The best order of 8 unequal ions in a linear harmonic trap

8 classical particles move on the x axis: 2 of kind A (charge q = 1, trap energy 0.5x² + 0.1x), 3 of kind B (charge q = 3, trap energy 1.5x² − 1.5x) and 3 of kind C (charge q = 3, trap energy 1.5x² − 0.6x). A pair at distance r adds qq′/r. Find the order in the ground state, and enclose its energy E₀.

Bounds, including the cost of other orders, are rounded outwards (lower ones down, upper ones up), and the closest rival's energy down and its slack up. Percentages come from the printed bounds.

In a fixed order each pair energy is convex in x′ − x, so it lies above its tangent at trial positions, a constant force qq′/r². The particles then decouple. With G the net force on one from the others and the linear term, minimizing kx²/2 − Gx, where k = q, gives E ≥ E_trial − Σ (kx − G)²/(2k) for that whole order. Take AACCCBBB at −3.72, −2.97, −2.01, −0.9, 0.15, 1.2, 2.29, 3.53. For each later particle, a row gives the distance, the pair energy and the force on that particle.
A₁ | 0.75, 1.3333, 1.778 | 1.71, 1.7544, 1.026 | 2.82, 1.0638, 0.377 | 3.87, 0.7752, 0.2 | 4.92, 0.6098, 0.124 | 6.01, 0.4992, 0.083 | 7.25, 0.4138, 0.057
A₂ | 0.96, 3.125, 3.255 | 2.07, 1.4493, 0.7 | 3.12, 0.9615, 0.308 | 4.17, 0.7194, 0.173 | 5.26, 0.5703, 0.108 | 6.5, 0.4615, 0.071
C₃ | 1.11, 8.1081, 7.305 | 2.16, 4.1667, 1.929 | 3.21, 2.8037, 0.873 | 4.3, 2.093, 0.487 | 5.54, 1.6245, 0.293
C₄ | 1.05, 8.5714, 8.163 | 2.1, 4.2857, 2.041 | 3.19, 2.8213, 0.884 | 4.43, 2.0316, 0.459
C₅ | 1.05, 8.5714, 8.163 | 2.14, 4.2056, 1.965 | 3.38, 2.6627, 0.788
B₆ | 1.09, 8.2569, 7.575 | 2.33, 3.8627, 1.658
B₇ | 1.24, 7.2581, 5.853
particle | G | kx | slack
A₁ | −3.745 | −3.72 | 0.00031
A₂ | −2.937 | −2.97 | 0.00054
C₃ | −6.006 | −6.03 | 9.6×10⁻⁵
C₄ | −2.565 | −2.7 | 0.0030
C₅ | 0.284 | 0.45 | 0.0046
B₆ | 3.641 | 3.6 | 0.00028
B₇ | 6.749 | 6.87 | 0.0024
B₈ | 10.679 | 10.59 | 0.0013
The rows' pair energies sum to 6.4495 + 7.287 + 18.796 + 17.71 + 15.4397 + 12.1196 + 7.2581, and the trap adds 37.8131. The minimum for AACCCBBB is therefore in [122.860, 122.874].

trial for AACCCBBB | lower | upper | gap/E₀
equal spacing 1 from −3.8, matched to the equilibrium | 116.2 | 124.2 | 6.5%
equilibrium rounded to 0.1 | 121.8 | 123.0 | 0.98%
equilibrium rounded to 0.01 | 122.860 | 122.874 | 0.011%
equilibrium rounded to 0.001 | 122.87200 | 122.87218 | 0.00015%

The closest rival, ACACCBBB, taken at −3.62, −2.5, −1.68, −0.88, 0.15, 1.2, 2.29, 3.54, has the unbalanced forces −0.021, 0.023, 0.062, −0.163, 0.11, 0.073, −0.026, −0.057, so it can't go below its energy less its slack, 123.702 − 0.011 = 123.691. Certifying all 560 orders at their equilibria, in interval arithmetic, took 1.1 s. The table has the lowest 14 and the highest two.
rank | order | spacings | E, at least
1 | AACCCBBB | 0.75, 0.96, 1.11, 1.04, 1.05, 1.09, 1.25 | 122.87215
2 | ACACCBBB | 1.12, 0.82, 0.80, 1.04, 1.05, 1.09, 1.25 | 123.701
3 | AACCBCBB | 0.75, 0.96, 1.11, 1.05, 1.01, 1.10, 1.25 | 123.801
4 | ACCACBBB | 1.14, 1.15, 0.74, 0.75, 1.04, 1.08, 1.25 | 124.22
5 | ACCCABBB | 1.14, 1.16, 1.04, 0.73, 0.75, 1.08, 1.24 | 124.55
6 | ACACBCBB | 1.12, 0.82, 0.80, 1.04, 1.01, 1.10, 1.25 | 124.62
7 | AACBCCBB | 0.76, 0.96, 1.12, 1.01, 1.02, 1.10, 1.25 | 124.73
8 | AACCBBCB | 0.76, 0.96, 1.11, 1.05, 1.02, 1.05, 1.26 | 124.76
9 | CAACCBBB | 0.84, 0.54, 0.77, 1.03, 1.05, 1.09, 1.25 | 124.95
10 | ACCCBABB | 1.14, 1.16, 1.05, 1.03, 0.73, 0.79, 1.24 | 125.12
11 | ACCABCBB | 1.14, 1.15, 0.74, 0.75, 1.00, 1.09, 1.25 | 125.14
12 | CACACBBB | 0.87, 0.82, 0.74, 0.74, 1.04, 1.08, 1.24 | 125.38
13 | ACCCBBAB | 1.14, 1.16, 1.05, 1.04, 1.04, 0.79, 0.91 | 125.53
14 | ACABCCBB | 1.13, 0.83, 0.80, 1.01, 1.02, 1.10, 1.25 | 125.55
559 | BBBCAACC | 1.20, 1.03, 0.95, 0.67, 0.46, 0.73, 1.19 | 138.16
560 | BBBCCAAC | 1.21, 1.03, 0.97, 0.98, 0.72, 0.52, 0.85 | 138.25
The first equilibrium's energy is at most 122.87216. So 122.87215 ≤ E₀ ≤ 122.87216, and the ground state is AACCCBBB. Any other order costs at least 0.82 more, about 0.67% of E₀.